A moment hierarchy for spins 5/2 on an icosahedron

All 12 sites have spin s = 5/2. H = Σ J Sᵢ·Sⱼ over 30 bonds:
J = 1 on the path 1–2–…–12, 1–3, 1–6, 1–10, 1–12, 2–4, 2–9, 2–10, 3–5, 3–6, 4–8, 4–9, 5–7, 5–8, 6–12, 7–11, 7–12, 8–11, 9–11, 10–12
It has 2.2×10⁹ states and 120 site symmetries. Enclose its ground-state energy E₀.

Bounds are rounded outwards (lower ones down, upper ones up), and μ is rounded up. Gaps and percentages come from the printed bounds.

Luttinger–Tisza. The matrix J has det(x − J) = (x + 1)⁵(x − 5)(x² − 5)³. Its lowest eigenvalue is about −2.2361 (3-fold), so J + μ ⪰ 0 for μ = 2.237. Then H + ½Σ μSᵢ² is a sum of squares, and E₀ ≥ −½Σ μ s(s+1) = −½(12×2.237×8.75) ≥ −117.443. With s² instead, unentangled states have ⟨H⟩ ≥ −83.888.

Or split H into solvable pieces and their symmetry images, and add up the minima. S(A) sums the spins on the sites A:
  0.25 S(1,2,3)² ≥ 0.25×(1/2)×(3/2) = 0.1875 [20 images]
Pairs in several pieces get their full J: 2×0.5 = 1 on 1–2 (and pairs equivalent by symmetry). Subtract the squares' s(s+1) terms, 15×8.75 = 131.25. So E₀ ≥ 20×0.1875 − 131.25 = −127.5.

From above, couple spins of sizes a and b to c (a ⊗ b → c), step by step. In a coupled state Sᵢ acts as gᵢS(A) (projection theorem), with g = 1 at first. Joining A to B adds the energy K times the product S(A)·S(B), where K = Σ J gᵢgⱼ over the bonds between them:
  Align S(1,4) to 5: g = 1/2.
  Align S(2,6) to 5: g = 1/2.
  Align S(7,8) to 5: g = 1/2, inner bonds 1×6.25 = 6.25.
  Align S(9,12) to 5: g = 1/2.
  S(1,4) with S(2,6), 5 ⊗ 5 → 6: product (42 − 30 − 30)/2 = −9, K = 3×1×(1/2)×(1/2) = 0.75, energy −6.75; g scales by 1/2 and 1/2.
  S(1,2,4,6) with S₃, 6 ⊗ 5/2 → 7/2: product (15.75 − 42 − 8.75)/2 = −17.5, K = 4×1×(1/4) = 1, energy −17.5; g scales by (42 − 17.5)/15.75 = 14/9 and −5/9.
  S(1,2,3,4,6) with S₁₁, 7/2 ⊗ 5/2 → 6: product (42 − 15.75 − 8.75)/2 = 8.75, K = 0, energy 0; g scales by (15.75 + 8.75)/42 = 7/12 and 5/12.
  S(1,2,3,4,6,11) with S(9,12), 6 ⊗ 5 → 5: product (30 − 42 − 30)/2 = −21, K = 4×1×(49/216)×(1/2) + 2×1×(5/12)×(1/2) = 47/54, energy −329/18; g scales by (42 − 21)/30 = 7/10 and 3/10.
  S(1,2,3,4,6,9,11,12) with S₁₀, 5 ⊗ 5/2 → 5/2: product (8.75 − 30 − 8.75)/2 = −15, K = 2×1×(343/2160) + 2×1×(3/20) + 1×(7/24) = 491/540, energy −491/36; g scales by (30 − 15)/8.75 = 12/7 and −5/7.
  S(1,2,3,4,6,9,10,11,12) with S₅, 5/2 ⊗ 5/2 → 5: product (30 − 8.75 − 8.75)/2 = 6.25, K = 1×(−7/18) + 2×1×(49/180) = 7/45, energy 35/36; g scales by 1/2 and 1/2.
  S(1…6,9,10,11,12) with S(7,8), 5 ⊗ 5 → 0: product (0 − 30 − 30)/2 = −30, K = 2×1×(49/360)×(1/2) + 2×1×(1/2)×(1/2) + 2×1×(9/70)×(1/2) + 2×1×(1/4)×(1/2) = 2557/2520, energy −2557/84.
So E₀ ≤ 6.25 − 6.75 − 17.5 − 329/18 − 491/36 + 35/36 − 2557/84 < −79.384, with S = 0.

Matrix-product states of spin 0 keeping 10, 30, 100 and 300 multiplets (20 s) certify E₀ ≤ −86.574, −93.953, −96.098 and −96.377. From below, minimize ⟨H⟩ over moments that obey ⟨O†O⟩ ≥ 0 for O in a growing span of operators, and two commutator conditions that any ground state meets. Quadratics are Sᵢ·Sⱼ, Sᵢ×Sⱼ and the symmetric traceless tensors SᵢᵃSⱼᵇ (also with i = j). Gaps are relative to the best trial energy, −96.377:
  the identity and the 12 spins, which is Luttinger–Tisza with the best μ (3 moments, <0.1 s): E₀ ≥ −117.394, gap 22%
  + quadratics on the 30 bonds (27 moments, 0.1 s): E₀ ≥ −100.418, gap 4.2%
  + quadratics on 60 pairs within distance 2 (39 moments, 0.1 s): E₀ ≥ −99.663, gap 3.4%
  + quadratics on all 66 pairs (39 moments, 0.1 s): E₀ ≥ −99.660, gap 3.4%
  + ⟨[H, Sᵢ·Sⱼ×Sₖ]⟩ = 0 (39 moments, <0.1 s): E₀ ≥ −99.656, gap 3.4%
  + ⟨[O†, [H, O]]⟩ ≥ 0 (39 moments, 0.3 s): E₀ ≥ −99.010, gap 2.7%
  + Sᵢ(Sⱼ·Sₖ) and Sᵢ·Sⱼ×Sₖ on connected sites (320 moments, 1 s): E₀ ≥ −97.620, gap 1.3%
So −8.1350 ≤ E₀/12 ≤ −8.0314. Entanglement gains at least −83.888 + 96.377 = 12.489, and the enclosure's width, 1.243, is 10% of that.

The quadratics gain 17.734 in reaching −99.660. That bound falls to −101.558 (11% of the gain lost) without Sᵢ·Sⱼ, falls to −114.820 (85% of the gain lost) without Sᵢ×Sⱼ and falls to −99.663 (under 1% of the gain lost) without the tensors.

Uncertified mean ⟨Sᵢ·Sⱼ⟩ in the last relaxation (trial state in brackets):
  distance 1: −3.25 (−3.21) on 30 pairs like 1–2
  distance 2: 2.71 (2.64) on 30 pairs like 1–4
  distance 3: −6.02 (−5.88) on 6 pairs like 1–8
The pieces' gap of 32% arises as the trial state's unrounded correlations give 0.25 S(1,2,3)² ≈ 1.7 against 0.1875.

With ⟨H⟩ at most the trial energy, quadratics and commutators certify that in any ground state ⟨Sᵢ·Sⱼ⟩, averaged over the 30 pairs like 1–4, is in [2.49, 2.87], out of [−8.75, 6.25]. Likewise S(S+1) ≤ 8.9, so the total spin is at most 2.